N-representability conditions along a potential curve: starting from some out-of-plane π and unpaired electrons of FeCl(CO)₂⁻

We compare three geometries.
A. FeCl(CO)₂⁻, trigonal planar at the metal. It lies in the xy plane. Bond lengths in Å: C3–O4, C5–O6 1.15.
B. FeCl(CO)₂⁻, trigonal planar at the metal, with its Fe–C5 bond stretched from 1.84 to 2.75 Å. It lies in the xy plane. Bond lengths in Å: C3–O4, C5–O6 1.15.
C. FeCl(CO)₂⁻, trigonal planar at the metal, with its Fe–C5 bond stretched from 1.84 to 3.80 Å. It lies in the xy plane. Bond lengths in Å: C3–O4, C5–O6 1.15.

We keep 8 electrons in 6 atom-centred combinations of ROHF/def2-SVP orbitals of the triplet, and freeze the other 64. They are 1 = dz²(Fe), 2 = pz(Cl), 3 = pz(C3), 4 = pz(O4), 5 = pz(C5), 6 = pz(O6).

H = Σ h_pq E_pq + ½ Σ (pq|rs)(E_pq E_rs − δ_qr E_ps), where E_pq = a_p†a_q + b_p†b_q, and a and b annihilate up and down electrons. Our bounds are for this finite model, defined by these rounded integrals, with h_pq = h_qp, (pq|rs) = (qp|rs) = (rs|pq) and all others zero. Repulsion integrals under 3 were replaced by their mean field. All energies are in millihartree. H leaves out the nuclear repulsion and the frozen electrons' energy, which change with the geometry, so only the gaps can be compared between geometries. Each integral is given at A/B/C.
h11 = −1773/−1618/−1546, h22 = −1621/−1561/−1533, h33 = −1682/−1595/−1563, h44 = −1916/−1839/−1827, h55 = −1682/−1517/−1352, h66 = −1915/−1869/−1756, h23 = −12/−10/−10, h24 = 1/5/5, h25 = −12/−4/−1, h26 = 1/2/1, h34 = −164/−160/−167, h35 = 14/−2/0, h36 = −11/0/2, h45 = −11/3/3, h46 = 8/−2/−2, h56 = −163/−192/−198
(11|11) = 817/830/834, (11|22) = 228/229/229, (11|33) = 314/321/316, (11|44) = 183/183/183, (11|55) = 314/194/139, (11|66) = 183/136/107, (22|22) = 519/514/513, (22|33) = 159/156/155, (22|44) = 119/118/118, (22|55) = 159/126/101, (22|66) = 119/99/84, (33|33) = 484/594/603, (33|44) = 335/374/377, (33|55) = 207/141/109, (33|66) = 143/108/88, (44|44) = 768/817/821, (44|55) = 143/110/91, (44|66) = 109/90/77, (55|55) = 485/508/524, (55|66) = 336/347/353, (66|66) = 768/782/789
(13|13) = 5/3/3, (15|15) = 5/0/0, (34|34) = 9/7/7, (35|35) = 8/0/0, (56|56) = 9/7/6
(11|23) = 3/0/0, (11|25) = 3/3/0, (11|34) = −27/−26/−24, (11|35) = −4/0/0, (11|46) = 3/0/0, (11|56) = −27/−7/0, (22|23) = −7/0/0, (22|24) = 4/0/0, (22|25) = −7/−4/0, (22|26) = 4/0/0, (22|34) = −7/−5/−4, (22|35) = 5/0/0, (22|36) = −3/0/0, (22|45) = −3/0/0, (22|56) = −7/−3/0, (33|23) = 0/−5/−6, (33|25) = 3/0/0, (33|34) = 17/4/3, (33|35) = −22/−12/−5, (33|36) = 13/7/3, (33|56) = −13/−4/0, (44|23) = 0/−3/−4, (44|34) = 30/0/0, (44|35) = −15/−8/−3, (44|36) = 9/4/0, (44|45) = 16/5/0, (44|46) = −11/−3/0, (44|56) = −8/0/0, (55|23) = 3/0/0, (55|34) = −13/−4/0, (55|35) = −22/0/0, (55|45) = 13/0/0, (55|56) = 17/14/12, (66|34) = −8/0/0, (66|35) = −16/0/0, (66|36) = 16/0/0, (66|45) = 9/0/0, (66|46) = −11/0/0, (66|56) = 30/18/12
(13|15) = 3/0/0, (34|35) = −3/0/0, (35|56) = −3/0/0

We want one set of conditions that bounds the energy E of the lowest triplet well at all three geometries. Which are needed where? The variational 2-RDM (two-electron reduced density matrix) lower bound, or bootstrap, is a semidefinite program. Its unknowns are the one- and two-body moments (expectation values), and it minimizes ⟨H⟩ under conditions that the true state meets. The moments that it finds, the minimizer, need not be those of any state. They can be taken real, and averaged over spin rotations and the changes of orbitals' signs that leave H unchanged. For an open shell, averaging over rotations makes the program smaller but the bound weaker. We start with the sum rules ⟨N⟩ = 8, ⟨E_pq N⟩ = 8⟨E_pq⟩ and ⟨S²⟩ = 2, and with ⟨O†O⟩ ≥ 0 for every O that removes two electrons (the P condition), adds two (Q) or moves one (G). At each step we try further conditions, going on to larger ones, up to a limit, if none gains much. We shortlist them by their results, and from that list keep the cheapest that lowers the largest gap at least two thirds as much as the best.

For orbital 1, say, α1 = a1†a1, β1 = b1†b1, α1′ = 1 − α1, n1 = E11, m1 = 2 − n1, q1 = n1 − 1, S1 is its spin, and z1 and s1 project on zero and single occupation. Numbers are computed in floating point unless they are called proved. Proved bounds are rounded outwards. Unproved energies and gains can be off by 1 in their last digit, as we round them so that they add up. Working uses the printed numbers, an expectation value given without working uses the unrounded moments, and a 0 may be a small number rounded.

The upper bounds come from trial states. Their main configurations are given as the number of electrons in each orbital, with their weights rounded down.
At A, the lowest triplet eigenvector is at −8562.408, with 121202 21.1%, 120212 20.7%, 121211 16.4%, 121112 16.1%, 122102 6.4%, 120221 6.2%.
At B, the lowest triplet eigenvector is at −8254.176, with 120212 37.9%, 121112 35.8%, 120221 11.1%, 121121 10.3%, 122012 2.1%, 122021 0.63%.
At C, the lowest triplet eigenvector is at −8003.190, with 120212 37.7%, 121112 37.4%, 120221 10.6%, 121121 10.4%, 122012 2.3%, 122021 0.64%.

Step 1. P, Q and G leave gaps of 1.155, 0.451 and 0.505.

We look at A. We show a few of the moments, rounded, in units of 10⁻⁴. We mostly pick ones that differ a lot from the trial state's, or that a test below depends on.
moment | meaning | trial state | minimizer
s3 | pz(C3) singly occupied | 5981 | 6029
z4 | pz(O4) empty | 137 | 127
S1·S6 | spin correlation of dz²(Fe) and pz(O6) | 290 | 237
S3·S5 | spin correlation of pz(C3) and pz(C5) | −74 | −171
E53 | an electron from pz(C3) to pz(C5) | 3884 | 3918
E56² | a pair from pz(O6) to pz(C5) | 1241 | 1183
E34m4 | an electron from pz(O4) to pz(C3), times holes in pz(O4) | 757 | 733
Against the trial state, the minimizer changes the terms of H that move no electrons by −1.07. Among the others, it saves most on moving an electron from pz(C3) to pz(C5) (−0.30).

To find the numbered tests, we scan thousands of simple inequalities at the minimizer, and pick a few that it breaks, favouring short ones with a large estimated gain.

Erdahl's T1 condition is ⟨O†O + OO†⟩ ≥ 0 for any sum O of products of three annihilators. The three-body terms cancel.
(1) This tests the amplitude for moving an electron from pz(O4) to pz(C3) with the T1 operators u = a3b3a4, v = a3a4b4 and w = b2a3a4, writing (u,v) for ⟨u†v + vu†⟩.
(u,u) = ⟨α3β3α4 + α3′β3′α4′⟩ = ⟨½ + ½ q3 − ½ s3 − ½ q3m4⟩ = 582
(v,v) = ⟨α3α4β4 + α3′α4′β4′⟩ = ⟨½ + ½ q3 − ½ m4 + z4 − ½ q3m4⟩ = 1938
(w,w) = ⟨β2α3α4 + β2′α3′α4′⟩ = ⟨½ − ¼ m2 + ½ q3 − ¼ m4 − ¼ m2q3 + ¼ m2m4 − ¼ q3m4 − ⅓ S2·S3 − ⅓ S2·S4 + ⅓ S3·S4⟩ = 2526
(u,v) = ⟨−b3†b4α3 + b3†b4α4′⟩ = ⟨−½ E34n3 + ½ E34m4⟩ = −1079
(u,w) = ⟨−b3†b2α3 + b3†b2α4′⟩ = ⟨−½ E32n3 + ⅓ E32m4 − ⅙ E34E42⟩ = −82
(v,w) = ⟨b4†b2α3 − b4†b2α4′⟩ = ⟨⅓ E42 − ½ m4E42 + ⅓ E42q3 + ⅙ E32E43⟩ = −49
For O = 18u + 10v + w, (O,O) = 324(582) + 100(1938) + 2526 + 360(−1079) + 36(−82) + 20(−49) = −7478, which is impossible. The trial state gives 1736.

(2) X = m4 − q3, or 3 less the electrons in pz(C3) and pz(O4), takes integer values, so X² ≥ X.
⟨X⟩ = ⟨m4 − q3⟩ = 3569 − (−1362) = 4931
⟨X²⟩ = ⟨1 + m4 − s3 + 2 z4 − 2 q3m4⟩ = 10000 + 3569 − 6029 + 2(127) − 2(1446) = 4902
⟨½X(X − 1)⟩ = ½(4902) − ½(4931) = −14.5, which is impossible. The trial state gives 7.2. Mixing in 14.5/21.7 ≈ 67% of the trial state would repair it, so alone it can close at most that much of the gap.

We look at B.
moment | meaning | trial state | minimizer
q1q3 | excess electrons in dz²(Fe) times excess electrons in pz(C3) | 0 | −37
S1·S3 | spin correlation of dz²(Fe) and pz(C3) | 55 | 149
S3·S5 | spin correlation of pz(C3) and pz(C5) | −1 | −32
E53 | an electron from pz(C3) to pz(C5) | 919 | 944
E56 | an electron from pz(O6) to pz(C5) | 4245 | 4254
Against the trial state, the minimizer changes the terms of H that move no electrons by −0.22. Among the others, it saves most on moving an electron from pz(O6) to pz(C5) (−0.36).

(3) An odd number of electrons in pz(Cl) and pz(C3) leaves a net spin. With Y = 2 q1 − m2 + q3 and T = S2 + S3, Y + 2Tz is odd, so its square is at least 1, and averaging over rotations gives 3Y² + 4T² ≥ 3.
⟨Y²⟩ = ⟨5 + m2 − 4 s1 + 2 z2 − s3 − 4 q1m2 + 4 q1q3 − 2 m2q3⟩ = 50000 + 33 − 4(9991) + 2(0) − 4791 − 4(0) + 4(−37) − 2(8) = 5114
⟨T²⟩ = ⟨¾ s2 + ¾ s3 + 2 S2·S3⟩ = ¾(33) + ¾(4791) + 2(−17) = 3584
⟨3Y² + 4T² − 3⟩ = 3(5114) + 4(3584) − 30000 = −322, which is impossible. The trial state gives 11.3.

We look at C.
moment | meaning | trial state | minimizer
q1q4 | excess electrons in dz²(Fe) times excess electrons in pz(O4) | 0 | 48
S1·S3 | spin correlation of dz²(Fe) and pz(C3) | 37 | 130
S4·S5 | spin correlation of pz(O4) and pz(C5) | −7 | −31
E53 | an electron from pz(C3) to pz(C5) | 426 | 454
E56 | an electron from pz(O6) to pz(C5) | 4149 | 4157
Against the trial state, the minimizer changes the terms of H that move no electrons by −0.29. Among the others, it saves most on moving an electron from pz(O6) to pz(C5) (−0.35).

(4) An orbital that is empty or doubly occupied acts as a spin ½ (Anderson's pseudospin), which adding a pair flips. W = ¼[(n1 − 1)(n4 − 1) − (E14² + E41²)] is a product of the pseudospins of dz²(Fe) and pz(O4). It is ¼ or −¾ if neither is singly occupied, and otherwise 0. So W ≤ ¼(1 − s1).
⟨¼(1 − s1) − W⟩ = ⟨¼ − ¼ s1 − ¼ q1q4 + ½ E41²⟩ = 2500 − ¼(9987) − ¼(48) + ½(0) = −8.75, which is impossible. The trial state gives 0.

T2 is like T1, but for products of a creator followed by two annihilators. Braces limit O to some orbitals. Three sets in braces give the orbitals for each of O's three factors. We can ask that a few orbitals have a positive reduced density matrix, with only the electron numbers and spins that the other orbitals can complete. Its higher moments are new unknowns, shared with any other condition on those orbitals.
A condition's cost is its number of Lagrange multipliers: one for an equation or inequality, and r(r + 1)/2 for each spin block with r rows, which makes 2034 for P, Q and G. Its gain is the rise in the bound when we add it and solve again.
To search for good orbitals for a type of condition, we estimate the gains of many choices at one geometry, solve with up to three of the most promising, and list the best at that geometry. Other candidates may just take the orbitals of a numbered test. In all we solve with 19 conditions, and list 10.
condition | cost | gain at A | gain at B | gain at C | largest gap
(2) alone | 1 | 0.158 | 0.028 | 0.023 | 0.997
T2 on {4}†{1}{1} | 1 | 0.007 | 0.223 | 0.375 | 1.148
density matrix of {3,4} | 14 | 0.159 | 0.030 | 0.023 | 0.996
(4) for every choice of orbitals | 30 | 0.012 | 0.154 | 0.286 | 1.143
T1 on {2,3,4} | 37 | 0.405 | 0.035 | 0.020 | 0.750
T2 on {1,4} | 39 | 0.007 | 0.223 | 0.375 | 1.148
T1 on {4}{3,4}{2,3,6} | 39 | 0.431 | 0.036 | 0.021 | 0.724
(3) for every choice of orbitals | 60 | 0.000 | 0.270 | 0.410 | 1.155
density matrix of {3,5,6} | 77 | 0.286 | 0.254 | 0.435 | 0.869
T1 on {1,2,3,4} | 220 | 0.489 | 0.378 | 0.469 | 0.666
We keep T1 on {2,3,4}, and the gaps become 0.750, 0.416 and 0.485.

Step 2. The largest gap is at A.
moment | meaning | trial state | minimizer
q1m6 | excess electrons in dz²(Fe) times holes in pz(O6) | 0 | −24
S3·S5 | spin correlation of pz(C3) and pz(C5) | −74 | −167
S3·S6 | spin correlation of pz(C3) and pz(O6) | 12 | 36
E53 | an electron from pz(C3) to pz(C5) | 3884 | 3921
E56q1 | an electron from pz(O6) to pz(C5), times excess electrons in dz²(Fe) | 0 | 19

(5) This tests the amplitude for moving an electron from pz(O6) to pz(C5) with the T1 operators u = a1b1a5, v = a1b1a3 and w = a1b1a6.
(u,u) = ⟨α1β1α5 + α1′β1′α5′⟩ = ⟨½ − ½ s1 + ½ q1q5⟩ = 5000 − ½(9992) + ½(−9) = −0.5, which is already impossible
(v,v) = ⟨α1β1α3 + α1′β1′α3′⟩ = ⟨½ − ½ s1 + ½ q1q3⟩ = 5000 − ½(9992) + ½(−14) = −3, which is already impossible
(w,w) = ⟨α1β1α6 + α1′β1′α6′⟩ = ⟨½ + ½ q1 − ½ s1 − ½ q1m6⟩ = 5000 + ½(−8) − ½(9992) − ½(−24) = 12
(u,v) = ⟨−a5†a3 + a5†a3α1 + a5†a3β1⟩ = ⟨½ E53q1⟩ = ½(−5) = −2.5
(u,w) = ⟨−a5†a6 + a5†a6α1 + a5†a6β1⟩ = ⟨½ E56q1⟩ = ½(19) = 9.5
(v,w) = ⟨−a3†a6 + a3†a6α1 + a3†a6β1⟩ = ⟨½ E36q1⟩ = ½(−1) = −0.5
For O = 2u + v − w, (O,O) = 4(−0.5) + (−3) + 12 + 4(−2.5) − 4(9.5) − 2(−0.5) = −40, which is impossible. The trial state gives 0.

(6) This tests the amplitude for moving an electron from pz(O6) to pz(C5) with the T2 operators u = E61a1 and v = E51a1.
(u,u) = ⟨½ − ½ q1 − ½ s1 + ½ q1m6⟩ = 5000 − ½(−8) − ½(9992) + ½(−24) = −4, which is already impossible
(v,v) = ⟨½ − ½ s1 − ½ q1q5⟩ = 5000 − ½(9992) − ½(−9) = 8.5
(u,v) = ⟨−½ E56q1⟩ = −½(19) = −9.5
For O = 2u + v, (O,O) = 4(−4) + 8.5 + 4(−9.5) = −45.5, which is impossible. The trial state gives 0.

T2′ extends T2 by letting each of its two squares add its own single annihilators, on any of the same orbitals, to O.
We solve with 14 conditions, and list 9.
condition | cost | gain at A | gain at B | gain at C | largest gap
(6) alone | 1 | 0.032 | 0.000 | 0.001 | 0.718
(5) alone | 1 | 0.068 | 0.039 | 0.016 | 0.682
(6) with any coefficients | 3 | 0.032 | 0.000 | 0.001 | 0.718
T1 on {1}{1}{3,5,6} | 6 | 0.081 | 0.318 | 0.420 | 0.669
T2′ on {4}†{1}{1} | 15 | 0.000 | 0.191 | 0.360 | 0.750
T2 on {1,6} | 39 | 0.011 | 0.000 | 0.000 | 0.739
T2 on {1,4} | 39 | 0.000 | 0.191 | 0.360 | 0.750
T1 on {1,5}{1,5,6}{2,5,6} | 146 | 0.207 | 0.031 | 0.024 | 0.543
T1 on {3,4,5,6} | 220 | 0.266 | 0.311 | 0.429 | 0.484
We keep T1 on {1,5}{1,5,6}{2,5,6}, and the gaps become 0.543, 0.385 and 0.461.

Step 3. The largest gap is at A.
moment | meaning | trial state | minimizer
q3q5 | excess electrons in pz(C3) times excess electrons in pz(C5) | −1220 | −1249
S3·S5 | spin correlation of pz(C3) and pz(C5) | −74 | −157
S4·S5 | spin correlation of pz(O4) and pz(C5) | 16 | 36
E53 | an electron from pz(C3) to pz(C5) | 3884 | 3927
E53q1 | an electron from pz(C3) to pz(C5), times excess electrons in dz²(Fe) | 0 | −5

(7) An odd number of electrons in pz(C3), pz(O4), pz(C5) and pz(O6) leaves a net spin. With Y = q3 − m4 + q5 − m6 + 1 and T = S3 + S4 + S5 + S6, Y + 2Tz is odd, so 3Y² + 4T² ≥ 3.
⟨Y²⟩ = ⟨3 + 2 q3 − m4 + 2 q5 − m6 − s3 + 2 z4 − s5 + 2 z6 − 2 q3m4 + 2 q3q5 − 2 q3m6 − 2 m4q5 + 2 m4m6 − 2 q5m6⟩ = 38
⟨T²⟩ = ⟨¾ s3 + ¾ s4 + ¾ s5 + ¾ s6 + 2 S3·S4 + 2 S3·S5 + 2 S3·S6 + 2 S4·S5 + 2 S4·S6 + 2 S5·S6⟩ = 7420
⟨3Y² + 4T² − 3⟩ = 3(38) + 4(7420) − 30000 = −206, which is impossible. The trial state gives 1.2.

(8) This tests the amplitude for moving an electron from pz(C3) to pz(C5) with the T1 operators u = a1b1a3, v = a1b1a5 and w = a1b1a4.
(u,u) = ⟨α1β1α3 + α1′β1′α3′⟩ = ⟨½ − ½ s1 + ½ q1q3⟩ = 5000 − ½(9998) + ½(−6) = −2, which is already impossible
(v,v) = ⟨α1β1α5 + α1′β1′α5′⟩ = ⟨½ − ½ s1 + ½ q1q5⟩ = 5000 − ½(9998) + ½(−2) = 0
(w,w) = ⟨α1β1α4 + α1′β1′α4′⟩ = ⟨½ + ½ q1 − ½ s1 − ½ q1m4⟩ = 5000 + ½(−2) − ½(9998) − ½(−6) = 3
(u,v) = ⟨−a5†a3 + a5†a3α1 + a5†a3β1⟩ = ⟨½ E53q1⟩ = ½(−5) = −2.5
(u,w) = ⟨−a3†a4 + a3†a4α1 + a3†a4β1⟩ = ⟨½ E34q1⟩ = ½(6) = 3
(v,w) = ⟨−a5†a4 + a5†a4α1 + a5†a4β1⟩ = ⟨½ E54q1⟩ = ½(−1) = −0.5
For O = 3u + 2v − w, (O,O) = 9(−2) + 4(0) + 3 + 12(−2.5) − 6(3) − 4(−0.5) = −61, which is impossible. The trial state gives 0.

We solve with 16 conditions, and list 8.
condition | cost | gain at A | gain at B | gain at C | largest gap
(8) alone | 1 | 0.025 | 0.266 | 0.278 | 0.518
(7) alone | 1 | 0.104 | 0.006 | 0.000 | 0.461
T2 on {4}†{1}{1} | 1 | 0.000 | 0.172 | 0.347 | 0.543
T1 on {1}{1}{3,4,5} | 6 | 0.026 | 0.313 | 0.415 | 0.517
T2 on {1,4} | 39 | 0.000 | 0.172 | 0.347 | 0.543
density matrix of {1,3,4} | 77 | 0.012 | 0.342 | 0.441 | 0.531
T2 on {4,5}†{3,5}{4,6} | 172 | 0.054 | 0.005 | 0.000 | 0.489
T1 on {3,4,5,6} | 220 | 0.207 | 0.281 | 0.411 | 0.336
We keep T1 on {3,4,5,6}, and the gaps become 0.336, 0.104 and 0.050.

Step 4. The largest gap is at A.
moment | meaning | trial state | minimizer
q1m4 | excess electrons in dz²(Fe) times holes in pz(O4) | 0 | −13
q1q3 | excess electrons in dz²(Fe) times excess electrons in pz(C3) | 0 | −13
S3·S5 | spin correlation of pz(C3) and pz(C5) | −74 | −151
S4·S5 | spin correlation of pz(O4) and pz(C5) | 16 | 33
E53 | an electron from pz(C3) to pz(C5) | 3884 | 3910

(9) This tests the amplitude for moving an electron from pz(O4) to pz(C3) with the T2 operators u = E41a1, v = E31a1 and w = E61a1.
(u,u) = ⟨½ − ½ q1 − ½ s1 + ½ q1m4⟩ = 5000 − ½(−4) − ½(9996) + ½(−13) = −2.5, which is already impossible
(v,v) = ⟨½ − ½ s1 − ½ q1q3⟩ = 5000 − ½(9996) − ½(−13) = 8.5
(w,w) = ⟨½ − ½ q1 − ½ s1 + ½ q1m6⟩ = 5000 − ½(−4) − ½(9996) + ½(−4) = 2
(u,v) = ⟨−½ E34q1⟩ = −½(12) = −6
(u,w) = ⟨−½ E64q1⟩ = −½(4) = −2
(v,w) = ⟨−½ E36q1⟩ = −½(0) = 0
For O = 3u + v + w, (O,O) = 9(−2.5) + 8.5 + 2 + 6(−6) + 6(−2) + 2(0) = −60, which is impossible. The trial state gives 0.

(10) This tests a diagonal element of T1 on dz²(Fe) and pz(C3), with u = a1b1a3.
(u,u) = ⟨α1β1α3 + α1′β1′α3′⟩ = ⟨½ − ½ s1 + ½ q1q3⟩ = 5000 − ½(9996) + ½(−13) = −4.5, which is impossible. The trial state gives 0.

We solve with 28 conditions, and list 11. From a long list like this one we also drop some at random, but never the best of all at that geometry.
condition | cost | gain at A | gain at B | gain at C | largest gap
(9) alone | 1 | 0.035 | 0.020 | 0.001 | 0.301
T1 on {1}{1}{3} | 1 | 0.048 | 0.031 | 0.004 | 0.288
(10) alone | 1 | 0.048 | 0.031 | 0.004 | 0.288
(9) with any coefficients | 6 | 0.035 | 0.029 | 0.006 | 0.301
density matrix of {3,4,6} | 77 | 0.086 | 0.008 | 0.006 | 0.250
T2 on {3,4}†{3,4}{5,6} | 172 | 0.028 | 0.000 | 0.000 | 0.308
T1 on {1,3,4,5} | 220 | 0.067 | 0.061 | 0.024 | 0.269
T1 on {1,2,3,4} | 220 | 0.060 | 0.063 | 0.030 | 0.276
T1 on {1}{3,4,5,6}{1,3,4,5,6} | 231 | 0.088 | 0.063 | 0.025 | 0.248
density matrix of {3,4,5,6} | 426 | 0.295 | 0.058 | 0.020 | 0.046
T2′ on {3,4,5,6}†{4}{3,5,6} | 606 | 0.087 | 0.019 | 0.001 | 0.249
We keep the density matrix of {3,4,5,6}, and the gaps become 0.041, 0.046 and 0.030.

The non-parallelity error, the largest gap less the smallest, has gone from 0.704 to 0.016. For comparison, P, Q and G would leave 0.188, 0.019 and 0.009 with all of T1 at a cost of 2695, or 0.109, 0.005 and 0.008 with all of T2′ at a cost of 30201.

For the member of the multiplet with Sz = S, which S₊ annihilates, instead of the average over rotations, P, Q and G alone would cost 5772 and leave an energy gap of 0.005 at A, 0.001 at B and 0.000 at C.

For the conditions that we kept, the Lagrange multipliers write H as a constant plus terms with nonnegative expectation values (a sum-of-squares certificate, too long to print). Rounding them and the trial states, checking in exact arithmetic and rounding the result outwards proves −8562.449 ≤ E(A) ≤ −8562.408, −8254.223 ≤ E(B) ≤ −8254.176 and −8003.221 ≤ E(C) ≤ −8003.190.
Evaluating the certificate in the trial state shows where the remaining gap at B is, rounded so as to add up: 0.017 in P, 0.001 in Q, 0.020 in G, 0.002 in T1 on {1,5}{1,5,6}{2,5,6} and 0.006 in the density matrix of {3,4,5,6}. The other conditions have under 0.001 each.